Four protons and five neutrons in the 0d5/2 shell with J = 0 and J = 2 pairing: bounds on the lowest I = 7/2, T = 1/2 level

Four protons and five neutrons occupy one j = 5/2 orbit, a finite basis of 12 states, as in the simplest model of ²⁵Mg on a ¹⁶O core. In MeV,
H = −n₀ − 0.25 n₂,
where n_J counts the pairs of angular momentum J = 0, …, 5 (isospin 1 for even J, 0 for odd). Bound E, the lowest of the two levels with total spin I = 7/2 and isospin T = 1/2.

After allowing for any numerical error, bounds are rounded outwards (lower ones down, upper ones up). The percentage comes from the printed numbers.

⟨H⟩ depends only on the mean n_J ≥ 0, so minimizing it under any conditions that every state obeys bounds E from below. There are 9·8/2 = 36 pairs, so E ≥ 36·(−1) = −36. Written as a sum over pairs, T² fixes Y = n₀ + n₂ + n₄ at T(T + 1)/2 + 3·9·7/8 = 24. Likewise I² fixes X = 2 n₁ + 6 n₂ + 12 n₃ + 20 n₄ + 30 n₅ at I(I + 1) + 9·7·j(j + 1) = 63/4 + 2205/4 = 567. These sum rules give −13.650, at n₀ = 273/20, n₄ = 207/20 and n₅ = 12.

The square of the rank-k multipole operator (k = 2, …, 5) can't be negative. Recoupled into pairs, it is G_k = 9 + 2 Σ R_k(J) n_J ≥ 0, with R_k(J) = −6(−1)^J{5/2 5/2 J; 5/2 5/2 k} (a 6j symbol). The isovector one (k ≥ 1) is G′_k = 27 + 2 (Σ_(J even) − 3 Σ_(J odd)) R_k(J) n_J ≥ 0. The three holes form pairs too. In a channel of w = 2J + 1 (singlet) or 3(2J + 1) (triplet) states, reordering the operators counts h_J = n_J + w(1 − 2·9/12) ≥ 0 of them, so n₀ ≥ 3/2, n₁ ≥ 3/2, n₂ ≥ 15/2, n₃ ≥ 7/2, n₄ ≥ 27/2 and n₅ ≥ 11/2. The SO(5) quasi-spin Casimir gives n₀ = [(9 − v)(9 − v)/4 + t(t + 1) − 3/4]/6 at seniority v and reduced isospin t. State counting allows (v, t) = (3, 1/2), so n₀ = 3/2.

Of these 16 inequalities the minimum violates ten. Each step imposes the violated one that raises the bound most. Only the closest runners-up are named.
1. Imposing n₀ ≤ 3/2 gives E ≥ −5.840, at n₀ = 3/2, n₂ = 243/14, n₄ = 36/7 and n₅ = 12. In its place, G₅ (which was −19) would give −7.340, G′₁ (which was −49) would give −8.316 and G₃ (which was −25) would give −9.185.
2. Imposing n₄ ≥ 27/2 gives E ≥ −3.7500, at n₀ = 3/2, n₂ = 9, n₃ = 13/2, n₄ = 27/2 and n₅ = 11/2. In its place, G′₁ (which was −49) would give −3.935, G₄ (which was −6.5) would give −4.621 and G₅ (which was −6.6) would give −4.645.
3. Imposing n₁ ≥ 3/2 gains nothing, but moves the minimum to n₀ = 3/2, n₁ = 3/2, n₂ = 9, n₃ = 25/6, n₄ = 27/2 and n₅ = 19/3.
Now all 16 hold. The linear program's multipliers give a certificate, in which no term after the first is negative in this sector. Using Σ n_J = 36,
H = −3.75 + 0.75 (3/2 − n₀) + 0.25 h₄ − 0.25 (Y − 24) ≥ −3.75.
Leaving out one group at a time, the linear program falls to −4.875 without seniority and to −3.935 without the hole pairs, and can spare the G′_k, the even-rank G_k or the odd-rank G_k.

Trial states in this sector bound E from above. One of greatest G₂, with n_J ≈ 1.50, 2.00, 8.78, 3.55, 13.72, 6.44, gives E ≤ −3.695. The best I = 7/2, T = 1/2 vector in 6 determinants (10 ms), with n_J ≈ 1.50, 1.68, 9.00, 3.88, 13.50, 6.44, gives E ≤ −3.7499. Before rounding, the best vector is within 10⁻⁶ MeV of the linear program (1 ms), so −3.7500 ≤ E ≤ −3.7499 MeV. The sum rules alone fell short by 990% of the 1 MeV spread of the pair energies.

Nearby spins have these numbers of levels, lower bound and upper bound.
I | levels | linear program | E ≤
1/2 | 1 | −3.75 | −3.74
3/2 | 1 | −3.75 | −3.48
5/2 | 2 | −4.63 | −4.57
7/2 | 2 | −3.75 | −3.74
9/2 | 1 | −3.75 | −3.66
11/2 | 1 | −3.61 | −3.37
13/2 | 1 | −3.38 | −3.37
The lowest T = 1/2 level lies at or below −4.57. Run on all 7 possible spins, the linear program proves that it has I = 5/2, the least bound among the rest being −3.75 at I = 1/2.